Weighted Anderson clusters for the spin-(3/2, ½) Heisenberg bond-alternating chain with three-site exchange

Each cell n ∈ ℤ has spins aₙ and bₙ of lengths 3/2 and ½ (ħ = 1), and

H = Σₙ [aₙ·bₙ − bₙ·aₙ₊₁ + 0.5 {bₙ·aₙ₊₁, aₙ₊₁·bₙ₊₁}],

where braces are an anticommutator. Bound the ground-state energy per cell, e, by sharing each coupling among its copies in a finite cluster, equally and then optimally.

Gaps come from the printed, rounded bounds.

If the translates of K add up to H, then e is at least K's lowest level. All bounds are verified and rounded outwards. On the consecutive sites b₁, a₂, b₂, equal shares give

K = a₂·b₂ − b₁·a₂ + (1/2) {b₁·a₂, a₂·b₂}.

For total spin 3/2, with b₁ + a₂ of length 1 or 2, the matrix is [[35/32, 3√15/32], [3√15/32, −87/32]]. The sectors of K begin at 1.5625 for total spin ½ (1 multiplet), −(13 + 2√241)/16 ≈ −2.75302 for 3/2 (2) and 0.5625 for 5/2 (1). So e ≥ −2.754.

On the consecutive sites a₁, b₁, a₂, b₂, a₃ (written a₁…a₃), equal shares give

K = (1/2) (a₁·b₁ + a₂·b₂ + {b₁·a₂, a₂·b₂}) − (1/2) (b₁·a₂ + b₂·a₃).

The lowest sectors of K begin at −2.464 for total spin ½ (8 multiplets), −2.6214 for 3/2 (13), −2.373 for 5/2 (12) and −1.989 for 7/2 (8). So e ≥ −2.622.

The lowest multiplet has ⟨a₁·b₁⟩ = −1.12 and ⟨a₂·b₂⟩ = −1.18; ⟨b₁·a₂⟩ = 0.72 and ⟨b₂·a₃⟩ = 0.64. To first order, moving part of a positive coupling to a copy with a higher mean, or of a negative coupling to a copy with a lower mean, raises the level. Optimizing and rounding gives

K = 0.75 a₁·b₁ + 0.25 a₂·b₂ − b₂·a₃ + 0.5 {b₁·a₂, a₂·b₂}.

The lowest sectors of K begin at −2.407 for total spin ½, −2.6013 for 3/2, −2.303 for 5/2, −1.991 for 7/2 and −2.002 for 9/2. So e ≥ −2.602. This cluster's −2.600 in the table below uses the shares before rounding.

Matrix-product states of bond dimension χ give e ≤ −2.443 (χ = 2), −2.511 (χ = 4), −2.530 (χ = 8), −2.534 (χ = 16) and −2.535 (χ = 32 to 48). For 8 of the 13 clusters tried, picked by their results, the table has the lower bound with equal shares, that level's total spin, and the bound with optimized shares. A gap is the distance to −2.535 as a fraction of |e| ≈ 2.535.

cluster | spins | states | equal shares | total spin | gap | optimized | gap | time
b₁a₂b₂ | 3 | 16 | −2.754 | 3/2 | 8.6% | −2.754 | 8.6% | 0.01 s
a₁…b₂ | 4 | 64 | −2.754 | 0 | 8.6% | −2.754 | 8.6% | 0.01 s
a₁…a₃ | 5 | 256 | −2.622 | 3/2 | 3.4% | −2.600 | 2.6% | 0.04 s
b₁…a₄ | 6 | 512 | −2.631 | 2 | 3.8% | −2.587 | 2.1% | 0.1 s
a₁…a₄ | 7 | 2048 | −2.594 | ½ | 2.3% | −2.582 | 1.9% | 0.3 s
b₁…a₅ | 8 | 4096 | −2.613 | 0 | 3.1% | −2.581 | 1.8% | 0.5 s
b₁…b₅ | 9 | 8192 | −2.623 | ½ | 3.5% | −2.573 | 1.5% | 2 s
a₁…a₅ | 9 | 16384 | −2.568 | 3/2 | 1.3% | −2.559 | 0.95% | 1 s

So −2.559 ≤ e ≤ −2.535. The lower bound comes from the row a₁…a₅, whose shares are listed below. The cluster b₁…b₅, which cuts a₁·b₁, {b₀·a₁, a₁·b₁} on the left and b₅·a₆, {b₅·a₆, a₆·b₆} on the right, leaves an optimized gap of 0.038, which is 1.6 times the 0.024 of a₁…a₅, which cuts b₀·a₁, {b₀·a₁, a₁·b₁} on the left and a₅·b₅, {b₄·a₅, a₅·b₅} on the right. On a₁…a₄ optimizing gains 0.012. With the rest kept equal, reweighting aₙ·bₙ alone recovers 69% of the unrounded gain; bₙ·aₙ₊₁ alone, 70%; {bₙ·aₙ₊₁, aₙ₊₁·bₙ₊₁} alone, under 0.1% (separate gains need not add up).

On a₁…a₅, the rounded shares below, listed from left to right, prove e ≥ −2.559. At the optimum, some state of the lowest level gives all copies of a term one mean. The means are uncertified.

term | copies' means at equal shares | new shares | common mean at the optimum | trial state
aₙ·bₙ | −1.14, −1.13, −1.14, −1.19 | 0.18, 0.35, 0.34, 0.13 | −1.146 | −1.142
bₙ·aₙ₊₁ | 0.71, 0.68, 0.68, 0.65 | −0.07, −0.27, −0.38, −0.28 | 0.683 | 0.676
{bₙ·aₙ₊₁, aₙ₊₁·bₙ₊₁} | −1.50, −1.44, −1.50 | 0.14, 0.21, 0.15 | −1.459 | −1.436

Periodic rings have the uncertified energies per cell −2.3097 for 3 cells (above [−2.559, −2.535]), −2.5779 for 4 (below) and −2.4759 for 5 (above).

With coupling J on {bₙ·aₙ₊₁, aₙ₊₁·bₙ₊₁}, the cluster a₁…a₃ has these rounded best shares. The upper bounds use χ ≤ 16.

J | equal-share bound | shares of aₙ·bₙ | bₙ·aₙ₊₁ | e ≥ | e ≤
0.25 | −2.230 | 0.6, 0.4 | −0.3, −0.7 | −2.226 | −2.176
0.75 | −3.023 | 0.75, 0.25 | 0, −1 | −2.979 | −2.893
1 | −3.429 | 0.75, 0.25 | 0.25, −1.25 | −3.363 | −3.253
1.5 | −4.254 | 0.9, 0.1 | 0.2, −1.2 | −4.153 | −3.976